Temple's inequality for a hindered plane rotor

(a) A plane rotor has H = −d²/dθ² + V with V = −(1/5) cos 2θ, on 2π-periodic functions and in units of its rotational constant. E₀ is its lowest energy. Enclose E₀ from the mean and variance of H in simple states, with a proved bound on the next level.
(b) As in (a), with V = −(1/2) cos 2θ.
(c) As in (a), with V = −cos 2θ.

Bounds are rounded outwards (lower ones down, upper ones up), and energy variances are rounded up. Gaps and percentages come from the rounded numbers as printed.

(a) The ground state has no node, so work among states even in θ. With c = cos θ ∈ [−1, 1], V = 1/5 − 2c²/5.

Let E₁ be the next level in this sector. Without V, level n is n². Since
  V + 1/5 = 2/5 − 2c²/5 = (2/5)(1 − c²) ≥ 0
min–max gives E₁ ≥ 1 − 1/5 = 4/5.

If E₁ ≥ ρ, then (H − E₀)(H − ρ) ≥ 0, so a state of mean energy η < ρ and variance σ² gives Temple's bounds η − σ²/(ρ − η) ≤ E₀ ≤ η. Take ρ = 4/5.

For ψ = 1 + c²/10, Hψ = c²/50 − c⁴/25. Averaging over the normalized measure, ⟨cⁿ⁺²⟩/⟨cⁿ⟩ = (n + 1)/(n + 2) and odd moments vanish, so ⟨c²⟩ = 1/2, ⟨c⁴⟩ = 3/8, ⟨c⁶⟩ = 5/16 and ⟨c⁸⟩ = 35/128. Then
  ‖ψ‖² = ⟨c⁴/100 + c²/5 + 1⟩ = 3/800 + 1/10 + 1 = 883/800
  (ψ, Hψ) = ⟨−c⁶/250 − 19c⁴/500 + c²/50⟩ = −1/800 − 57/4000 + 1/100 = −11/2000
  ‖Hψ‖² = ⟨c⁸/625 − c⁶/625 + c⁴/2500⟩ = 7/16000 − 1/2000 + 3/20000 = 7/80000
so η = (−11/2000)/(883/800) = −22/4415 and σ² = (7/80000)/(883/800) − (22/4415)² < 0.0000545. Thus E₀ ≥ −22/4415 − 0.0000545/(4/5 + 22/4415) > −0.005051.

So −0.005051 ≤ E₀ ≤ −0.004983, a gap of 0.035% of the zero-point energy (0.195). Numerically (uncertified) E₀ ≈ −0.0049945. On the same scale the lower bound misses it by 0.029%, and the upper by 0.0059%. By Eckart's inequality this state has a squared overlap of at least (ρ − η)/(ρ − E₀) ≥ (3554/4415)/(4/5 + 0.005051) ≥ 0.999915 with the true one.

(b) With c = cos θ ∈ [−1, 1], V = 1/2 − c².

Without V, level n is n². Since
  V + 1/2 = 1 − c² ≥ 0
min–max gives E₁ ≥ 1 − 1/2 = 1/2.

Take ρ = 1/2.

For ψ = 1 + 3c²/10, Hψ = −3c⁴/10 + 7c²/20 − 1/10. Averaging over the normalized measure, ⟨cⁿ⁺²⟩/⟨cⁿ⟩ = (n + 1)/(n + 2) and odd moments vanish, so ⟨c²⟩ = 1/2, ⟨c⁴⟩ = 3/8, ⟨c⁶⟩ = 5/16 and ⟨c⁸⟩ = 35/128. Then
  ‖ψ‖² = ⟨9c⁴/100 + 3c²/5 + 1⟩ = 27/800 + 3/10 + 1 = 1067/800
  (ψ, Hψ) = ⟨−9c⁶/100 − 39c⁴/200 + 8c²/25 − 1/10⟩ = −9/320 − 117/1600 + 4/25 − 1/10 = −33/800
  ‖Hψ‖² = ⟨9c⁸/100 − 21c⁶/100 + 73c⁴/400 − 7c²/100 + 1/100⟩ = 63/2560 − 21/320 + 219/3200 − 7/200 + 1/100 = 31/12800
so η = (−33/800)/(1067/800) = −3/97 and σ² = (31/12800)/(1067/800) − (3/97)² < 0.00086. Thus E₀ ≥ −3/97 − 0.00086/(1/2 + 3/97) > −0.03255.

So −0.03255 ≤ E₀ ≤ −0.03092, a gap of 0.35% of the zero-point energy (0.469). Numerically (uncertified) E₀ ≈ −0.031039. On the same scale the lower bound misses it by 0.32%, and the upper by 0.025%. By Eckart's inequality this state has a squared overlap of at least (ρ − η)/(ρ − E₀) ≥ (103/194)/(1/2 + 0.03255) ≥ 0.9969 with the true one.

(c) With c = cos θ ∈ [−1, 1], V = 1 − 2c².

Without V, level n is n². Since
  V + 1 = 2 − 2c² = 2(1 − c²) ≥ 0
min–max gives E₁ ≥ 1 − 1 = 0.

Take ρ = 0.

For ψ = 1 + 2c²/3, Hψ = −4c⁴/3 + 4c²/3 − 1/3. Averaging over the normalized measure, ⟨cⁿ⁺²⟩/⟨cⁿ⟩ = (n + 1)/(n + 2) and odd moments vanish, so ⟨c²⟩ = 1/2, ⟨c⁴⟩ = 3/8, ⟨c⁶⟩ = 5/16 and ⟨c⁸⟩ = 35/128. Then
  ‖ψ‖² = ⟨4c⁴/9 + 4c²/3 + 1⟩ = 1/6 + 2/3 + 1 = 11/6
  (ψ, Hψ) = ⟨−8c⁶/9 − 4c⁴/9 + 10c²/9 − 1/3⟩ = −5/18 − 1/6 + 5/9 − 1/3 = −2/9
  ‖Hψ‖² = ⟨16c⁸/9 − 32c⁶/9 + 8c⁴/3 − 8c²/9 + 1/9⟩ = 35/72 − 10/9 + 1 − 4/9 + 1/9 = 1/24
so η = (−2/9)/(11/6) = −4/33 and σ² = (1/24)/(11/6) − (4/33)² = 35/4356. Thus E₀ ≥ −4/33 − (35/4356)/(4/33) = −3/16 = −0.1875.

So −0.1875 ≤ E₀ ≤ −0.1212, a gap of 7.6% of the zero-point energy (0.878). Numerically (uncertified) E₀ ≈ −0.12177. On the same scale the lower bound misses it by 7.5%, and the upper by 0.065%. By Eckart's inequality this state has a squared overlap of at least (ρ − η)/(ρ − E₀) ≥ (4/33)/(0.1875) ≥ 0.64 with the true one.